The magnetization curve of the spin-(1, ½) Heisenberg dimerized J₁–J₂ chain

Each cell n ∈ ℤ has spins aₙ and bₙ of lengths 1 and ½ (ħ = 1), and

H = H₀ − h Sᶻ_total, with H₀ = Σₙ [aₙ·bₙ + 1.5 bₙ·aₙ₊₁ − 0.5 (aₙ·aₙ₊₁ + bₙ·bₙ₊₁)].

Bound M, the ground state's Sᶻ per cell, for h ≥ 0.

Bounds on energies, M and h are rounded outwards (lower ones down, upper ones up). Widths come from the printed bounds.

Let e(h) be the ground-state energy per cell. At h = 1.8, the translates of

K = 0.55 a₂·b₂ + 0.45 a₃·b₃ + 0.55 b₁·a₂ + 0.95 b₂·a₃ − 0.5 a₂·a₃ − 0.25 b₁·b₂ − 0.25 b₂·b₃ − 0.75 aᶻ₂ − 1.05 aᶻ₃ − 0.55 bᶻ₁ − 0.8 bᶻ₂ − 0.45 bᶻ₃

add up to H. The lowest sectors of K begin at −2.241 for total Sᶻ = −½ (18 states), −3.323 for ½ (18), −3.327 for 3/2 (12) and −3.102 for 5/2 (5). So e(1.8) ≥ −3.327.

Below, L ≤ e comes in the same way from clusters of up to nine spins, with optimized weights. These are separate certificates, which are not printed, and L(1.8) = −3.2903 improves on the bound from K. A matrix-product state with ⟨H₀⟩ ≤ ε and magnetization m (both rounded safely) gives e ≤ U = ε − hm, rounded up. Reversing all spins shows that M ≥ 0 for h > 0. A ground state at h is a trial state at h′, so (h′ − h)M ≤ U(h) − L(h′), and the best h′ on each side gives the last column. A cluster certificate proves M = 1.5 for h > 3.751.

h | ε | m | U | L | proved M
0 | −2.3823 | 0.5 | −2.3823 | −2.4 | within ±0.51
0.3 | −2.3823 | 0.5 | −2.5323 | −2.5405 | 0.441 to 0.506
0.6 | −2.3823 | 0.5 | −2.6823 | −2.6881 | 0.472 to 0.507
0.9 | −2.3823 | 0.5 | −2.8323 | −2.8375 | 0.486 to 0.509
1.2 | −2.3823 | 0.5 | −2.9823 | −2.988 | 0.490 to 0.514
1.5 | −2.3823 | 0.5 | −3.1323 | −3.1384 | 0.493 to 0.525
1.8 | −2.3823 | 0.5 | −3.2823 | −3.2903 | 0.495 to 0.549
2.1 | −2.3823 | 0.5 | −3.4323 | −3.447 | 0.49 to 0.70
2.4 | −1.937 | 0.6999 | −3.6167 | −3.641 | 0.56 to 0.86
2.7 | −1.5906 | 0.8358 | −3.8472 | −3.873 | 0.68 to 0.97
3 | −1.2027 | 0.9719 | −4.1184 | −4.137 | 0.81 to 1.11
3.3 | −0.7352 | 1.1201 | −4.4315 | −4.451 | 0.98 to 1.26
3.6 | −0.0936 | 1.3056 | −4.7937 | −4.808 | 1.14 to 1.44
3.9 | 0.625 | 1.5 | −5.225 | −5.225 | 1.5

The trial energy −2.3823 − 0.5h exceeds L(0) by at most 0.0177 and L(2.1) by at most 0.0147, so 0.5 − 0.0177/h ≤ M ≤ 0.5 + 0.0147/(2.1 − h) in between. For 0.525 ≤ h ≤ 1.575, this keeps M within 0.466 to 0.528, where 1/2 is 1/3 of saturation. The trial state at h = 0 has, averaged over n, ⟨aᶻₙ⟩ = 0.824, ⟨bᶻₙ⟩ = −0.324, ⟨aₙ·bₙ⟩ = −0.631, ⟨bₙ·aₙ₊₁⟩ = −0.799, ⟨aₙ·aₙ₊₁⟩ = 0.902 and ⟨bₙ·bₙ₊₁⟩ = 0.203.

At h = 1.2, the rows 0.3 and 1.8 give (−2.5405 + 2.9823)/0.9 ≤ M ≤ (−2.9823 + 3.2903)/0.6. That interval depends on the cluster (a run of sites in the order a₁, b₁, a₂, …) as follows.

best of up to three clusters of each length, by the sum of both L | L(0.3) | L(1.8) | M(1.2) | width, as a part of saturation | time
b₁…a₃ | −2.666 | −3.417 | 0.35 to 0.73 | 25% | 0.07 s
a₁…a₃ | −2.57 | −3.352 | 0.45 to 0.62 | 11% | 0.2 s
b₁…a₄ | −2.57 | −3.321 | 0.45 to 0.57 | 8.0% | 0.2 s
a₁…a₄ | −2.548 | −3.309 | 0.482 to 0.545 | 4.2% | 1 s
b₁…a₅ | −2.548 | −3.298 | 0.482 to 0.527 | 3.0% | 3 s
first table (up to 9 spins) | −2.5405 | −3.2903 | 0.490 to 0.514 | 1.6% | 4 s

The rounded table can't prove an exactly flat plateau, but it limits how wide one can be. A state of magnetization M has ⟨H₀⟩ ≥ L + hM for every row of the first table. To be a ground state it must lie at or below every trial energy, which is possible only between the fields listed here for chosen values of M.

M | ⟨H₀⟩ ≥ | lowest h | highest h
0 | −2.4 | 0 | (−2.3823 + 2.4)/0.5 ≤ 0.04
1/2 | −2.3875 | 0 | (−1.937 + 2.3875)/(0.6999 − 0.5) ≤ 2.26
1 | −1.137 | (−1.137 + 1.5906)/(1 − 0.8358) ≥ 2.76 | (−0.7352 + 1.137)/(1.1201 − 1) ≤ 3.35